Anharmonic zero-point energy of singlet HPbCl

In dimensionless normal coordinates q ∈ ℝ³, without rotational and Coriolis terms, model singlet HPbCl by H = Σωᵢ(pᵢ² + qᵢ²)/2 + V₃ + V₄ + 0.5Σqᵢ⁶, with pᵢ = −i∂ᵢ. In cm⁻¹, ω₁ = 1576 (Pb–H stretch), ω₂ = 522 (bend) and ω₃ = 301 (Pb–Cl stretch), and

V₃ = −151q₁³ − 26q₁²q₂ + 133q₁q₂² − 13q₂³ − 14q₂²q₃ − 12q₃³,
V₄ = 19q₁⁴ − 62q₁²q₂² + 7.1q₂⁴ + q₂²q₃² + 0.73q₃⁴.

These are the leading terms, rounded, of a fit to B3LYP/def2-TZVPP gradients, and the sextic wall is added by hand. Bound the lowest eigenvalue E. All claims are about this model, not about experiment.

Bounds, including any figure marked "at least", are rounded outwards (lower ones down, upper ones up), and the threshold for t is rounded up. Widths and percentages come from the printed numbers.

The wall is needed. Without it, the potential along q = t(1, 1, 0) is 1049t² − 57t³ − 35.9t⁴, negative beyond t = 4.67, so a wave packet moved out there has arbitrarily low energy.

The harmonic ground state has energy 1199.5, plus ¾(19 + 7.1 + 0.73) + ¼(−62 + 1) = 4.8725 from V₄ and 2.8125 from the wall. So E ≤ 1207.185. At second order, V₃'s mean slopes lower this by 160²/3152 + 32.5²/1044 + 25²/602 = 10.17, and its three-quantum states by 5.59 (3.62 from q₁³). The result, 1191.43, is no bound.

For polynomials Wᵢ(q), ‖(∂ᵢ + Wᵢ)ψ‖² ≥ 0 says that pᵢ² ≥ ∂ᵢWᵢ − Wᵢ². So E ≥ L if the potential plus Σωᵢ(∂ᵢWᵢ − Wᵢ²)/2 − L is a sum of squares. A semidefinite program finds W and a Gram matrix of size 20, which are then made exact and checked. The slack is the distance from L to the best upper bound, 1191.96, relative to the 15.2 by which the harmonic state lies above that.

terms in Wᵢ | coefficients | L | slack | time
linear | 12 | 776.5 | 2730% | 90 ms
linear, and qᵢ², qᵢ³ | 18 | 1070.1 | 802% | 80 ms
any quadratic (without qᵢ³) | 30 | 984.2 | 1370% | 100 ms
cubic in qᵢ and one other mode | 48 | 1189.7 | 15% | 100 ms
any cubic | 60 | 1189.8 | 14% | 200 ms

Ritz's method gives E ≤ 1197.23 with up to 2 quanta (10 states), 1192.03 with up to 4 quanta (35 states), 1191.97 with up to 6 quanta (84 states) and 1191.96 with up to 14 quanta (680 states).

The last certificate's largest terms are

W₁ ≈ 0.996q₁ − 0.094q₁² − 0.075 + 0.044q₂² − 0.022q₁q₂²
W₂ ≈ 0.993q₂ + 0.119q₁q₂ − 0.05q₁²q₂ − 0.045 − 0.024q₂²
W₃ ≈ 1.005q₃ − 0.057 − 0.039q₃² − 0.011q₂² + 0.007q₃³

To first order, −151q₁³ calls for 3·(−151)/4728 = −0.096 as the coefficient of q₁² in W₁; the optimum has −0.094. The dual program is a relaxation: it minimizes the energy over moments of q that obey just these inequalities. The next table gives the fall in L when one Wᵢ alone is kept linear, and uncertified moments for linear W / cubic W / the best Ritz state.

mode | loss | ⟨q⟩ | ⟨q²⟩ | ⟨q⁴⟩
1 (1576) | 220 | −0.011 / 0.101 / 0.099 | 0.788 / 0.528 / 0.524 | 14.51 / 0.78 / 0.84
2 (522) | 9.9 | 0.159 / 0.065 / 0.064 | 1.019 / 0.511 / 0.509 | 22.07 / 0.81 / 0.77
3 (301) | 6.3 | 0.070 / 0.080 / 0.078 | 0.546 / 0.503 / 0.499 | 1.54 / 0.76 / 0.74

Of the first row's slack, the second row (one-mode terms) removes 71%, and the fourth (those and pairs of modes) 99.46%. For this model of singlet HPbCl, 1189.8 ≤ E ≤ 1191.96, a width of 0.18% of E. The harmonic value 1199.5 is too high by at least 7.5, and the second-order one is not excluded. With the wall raised from 0.5, the same methods give [1193.7, 1197.8] (width 4.1) at 1.5 and [1205.4, 1215.1] (width 9.7) at 5.

Gaps and ratios use the printed bounds unless stated. Intermediate decimals and uncertified values are each rounded from full precision. The final lower bound is the row 'any cubic', and needs its whole certificate, not just the terms printed.